A lower bound worked in full for H₂CP, (3e, 3o)

The model geometry is planar C2v, with these bond lengths in Å: C–P 1.66; each C–H 1.10. Angle: H1–C–H2 115°. H is the Coulomb Hamiltonian of 3 electrons in the 3 natural orbitals of a ²B₂ CASSCF/cc-pVDZ solution, with 10 inner orbitals (7 a₁, 1 b₁, 2 b₂) kept full.

Orbitals (C2v labels; main atomic weights):
1 (b₁): π(C–P); P 3p 50%, C 2p 49%
2 (b₂): P 3p
3 (b₁): π*(C–P); C 2p 50%, P 3p 50%

With E_pq = Σ_σ a†_pσ a_qσ, and leaving out the constant energy of the nuclei and inner orbitals, H = Σ h_pq E_pq + ½ Σ (pq|rs)(E_pq E_rs − δ_qr E_ps). The integrals below, rounded to whole millihartrees (mEh), define this finite model, whose lower bounds say nothing about the continuum. Those not related to them by permutation symmetry are zero.
h₁₁ = −1065, h₂₂ = −961, h₃₃ = −851, h₁₃ = −17
(11|11) = 392, (22|22) = 409, (33|33) = 402, (11|22) = 318, (11|33) = 386, (22|33) = 320
(12|12) = 12, (13|13) = 117, (23|23) = 12
(11|13) = −34, (12|23) = 11, (13|22) = 55, (13|33) = −39

Enclose its lowest doublet energy E by a trial state and a certificate short enough to check.

Energy bounds are rounded outwards (lower ones down, upper ones up), and floors on eigenvalues and the certificate's constant are rounded down. Gaps come from the printed energies.

The determinant Φ with occupations |210⟩ has E₀ = 2h₁₁ + h₂₂ + (11|11) + 2(11|22) − (12|12) = −2075. These orthogonal functions have its spin:
E₃₁²Φ/2, with coupling to Φ (13|13) = 117, lies −2h₁₁ + 2h₃₃ − (11|11) + (33|33) − 2(11|22) + 2(22|33) + (12|12) − (23|23) = 442 above it
E₃₂E₂₁Φ, with squared norm 2 and coupling to Φ h₁₃ + (11|13) + (12|23) + (13|22) = 15
On Φ and these, H − E₀ has the lower triangle [0; 117, 442; 15, −23, 339]. The coefficients 1, −0.25, −0.05 give E ≤ −2075 − 32.1025/1.0675 ≤ −2105.07. Full CI, which is numerically exact, gives E ≤ −2105.864, so the correlation energy E₀ − E is 30.864 mEh.

On 3 electrons, H is a sum over pairs of K = (h + h′)/2 + v, where h and h′ act on the pair's two electrons and v is their repulsion. A doublet has on average 1.5 singlet and 1.5 triplet pairs. Each costs at least K's lowest eigenvalue for its spin (the D condition). The normalized pair 11 has 2×(−1065)/2 + 392 = −673.0, and 12 has (−1065 − 961)/2 + 318 ± 12. Here are K's blocks, as rounded lower triangles, each with a floor on its eigenvalues that was proved by exact elimination.
Singlet 11, 13, 22, 33: [−673.0; −60.1, −455.0; 12.0, 15.6, −552.0; 117.0, −67.2, 12.0, −449.0] ≥ −726.8
Singlet 12, 23: [−683.0; 57.5, −574.0] ≥ −707.8
Triplet 12, 23: [−707.0; −35.5, −598.0] ≥ −717.6
Triplet 13: −689.0
So E ≥ −1.5×726.8 − 1.5×717.6 = −2166.6, a gap of 197% of the correlation energy.

Holes give the Q condition. The full shell has the Fock elements F₁₁ = −1065 + 392 + 2×318 − 12 + 2×386 − 117 = 606, F₂₂ = −961 + 409 + 2×318 − 12 + 2×320 − 12 = 700, F₃₃ = −851 + 402 + 2×386 − 117 + 2×320 − 12 = 834 and F₁₃ = 9, and the energy tr(h + F) = −737. Its 3 holes have −F for h and the same repulsion, and form 1.5 singlet and 1.5 triplet pairs.
Singlet 11, 13, 22, 33: [−214.0; −54.4, −217.0; 12.0, 15.6, −291.0; 117.0, −61.5, 12.0, −432.0] ≥ −488.1
Singlet 12, 23: [−323.0; 61.5, −435.0] ≥ −462.2
Triplet 12, 23: [−347.0; −39.5, −459.0] ≥ −471.6
Triplet 13: −451.0
So E ≥ −737 − 1.5×488.1 − 1.5×471.6 ≥ −2176.6, a gap of 229%.

Subtracting squares first does better. Let γ_pq = ⟨E_pq⟩ and Γ_pq,rs = Σ_στ ⟨a†_pσ a†_qτ a_sτ a_rσ⟩ = Γ_qp,sr = Γ_rs,pq in a real state, so that ⟨H⟩ = Σ h_pq γ_pq + ½ Σ (pr|qs) Γ_pq,rs. ‖B‖² is ⟨B†B⟩ summed over any spin components, P†_pq = a†_p↑a†_q↓ + a†_q↑a†_p↓ (one term if p = q), and σ_pq = a†_p σ a_q with Pauli's matrices.
s₁ = ‖P†₁₃ − 0.79P†₁₁ − 0.21P†₃₃‖² = 2.6682 − 1.6241γ₁₁ − 1.0441γ₃₃ + 2γ₁₃ + 0.31205Γ₁₁,₁₁ + Γ₁₃,₁₃ + Γ₁₃,₃₁ + 0.02205Γ₃₃,₃₃ − 1.58Γ₁₁,₁₃ + 0.1659Γ₁₁,₃₃ − 0.42Γ₁₃,₃₃
s₂ = ‖σ₁₃ − 0.24σ₃₁ − 0.12σ₂₂‖² = 0.1728γ₁₁ + 0.0432γ₂₂ + 3γ₃₃ − 2.1152Γ₁₃,₁₃ − 1.0576Γ₁₃,₃₁ − 0.0432Γ₂₂,₂₂ + 1.44Γ₁₁,₃₃ + 0.3648Γ₁₂,₂₃ + 0.1824Γ₁₂,₃₂
s₃ = ‖P†₂₂ + 0.25P†₁₁‖² = 1.0625 − 0.0625γ₁₁ − γ₂₂ + 0.03125Γ₁₁,₁₁ + 0.5Γ₂₂,₂₂ + 0.25Γ₁₁,₂₂

In ⟨H⟩ − 81.8s₁ − 59.2s₂ − 29.9s₃, these coefficients change:
constant: −2.6682×81.8 − 1.0625×29.9 ≥ −250.03
γ₁₁: −1065 + 1.6241×81.8 − 0.1728×59.2 + 0.0625×29.9 ≈ −940.51
γ₂₂: −961 − 0.0432×59.2 + 29.9 ≈ −933.66
γ₃₃: −851 + 1.0441×81.8 − 3×59.2 ≈ −943.19
γ₁₃: −34 − 2×81.8 = −197.6
Γ₁₁,₁₁: 196 − 0.31205×81.8 − 0.03125×29.9 ≈ 169.54
Γ₁₃,₁₃: 386 − 81.8 + 2.1152×59.2 ≈ 429.42
Γ₁₃,₃₁: 117 − 81.8 + 1.0576×59.2 ≈ 97.81
Γ₂₂,₂₂: 204.5 + 0.0432×59.2 − 0.5×29.9 ≈ 192.11
Γ₃₃,₃₃: 201 − 0.02205×81.8 ≈ 199.2
Γ₁₁,₁₃: −68 + 1.58×81.8 ≈ 61.24
Γ₁₁,₂₂: 12 − 0.25×29.9 ≈ 4.53
Γ₁₁,₃₃: 117 − 0.1659×81.8 − 1.44×59.2 ≈ 18.18
Γ₁₂,₂₃: 22 − 0.3648×59.2 ≈ 0.4
Γ₁₂,₃₂: 110 − 0.1824×59.2 ≈ 99.2
Γ₁₃,₃₃: −78 + 0.42×81.8 ≈ −43.64
Sharing each, unrounded, among its equal moments gives new integrals, and a new K.
Singlet 11, 13, 22, 33: [−601.43; −26.56, −414.62; 4.53, 15.56, −549.44; 18.18, −100.72, 12.00, −544.80] ≥ −607.28
Singlet 12, 23: [−607.08; 0.40, −606.43] ≥ −607.28
Triplet 12, 23: [−631.08; 0.00, −630.43] ≥ −631.09
Triplet 13: at least −610.25
So E ≥ −250.03 − 1.5×607.28 − 1.5×631.09 ≥ −2107.59, a gap of 5.6%, and with the short trial state −2107.59 ≤ E ≤ −2105.07.

What each square buys, with the weights optimized afresh each time:
square | E ≥ with those up to it | E ≥ with all but it
s₁ | −2129.7 | −2161.7
s₂ | −2115.7 | −2129.7
s₃ | −2107.6 | −2115.7

A semidefinite program over all squares of aa, a†a† and a†a (DQG) certifies −2106.482 (a gap of 2.0%, in 0.02 s). Adding T1 and T2′, the sums of two squares of cubic operators whose three-electron terms cancel, gives −2105.865 (exact but for rounding).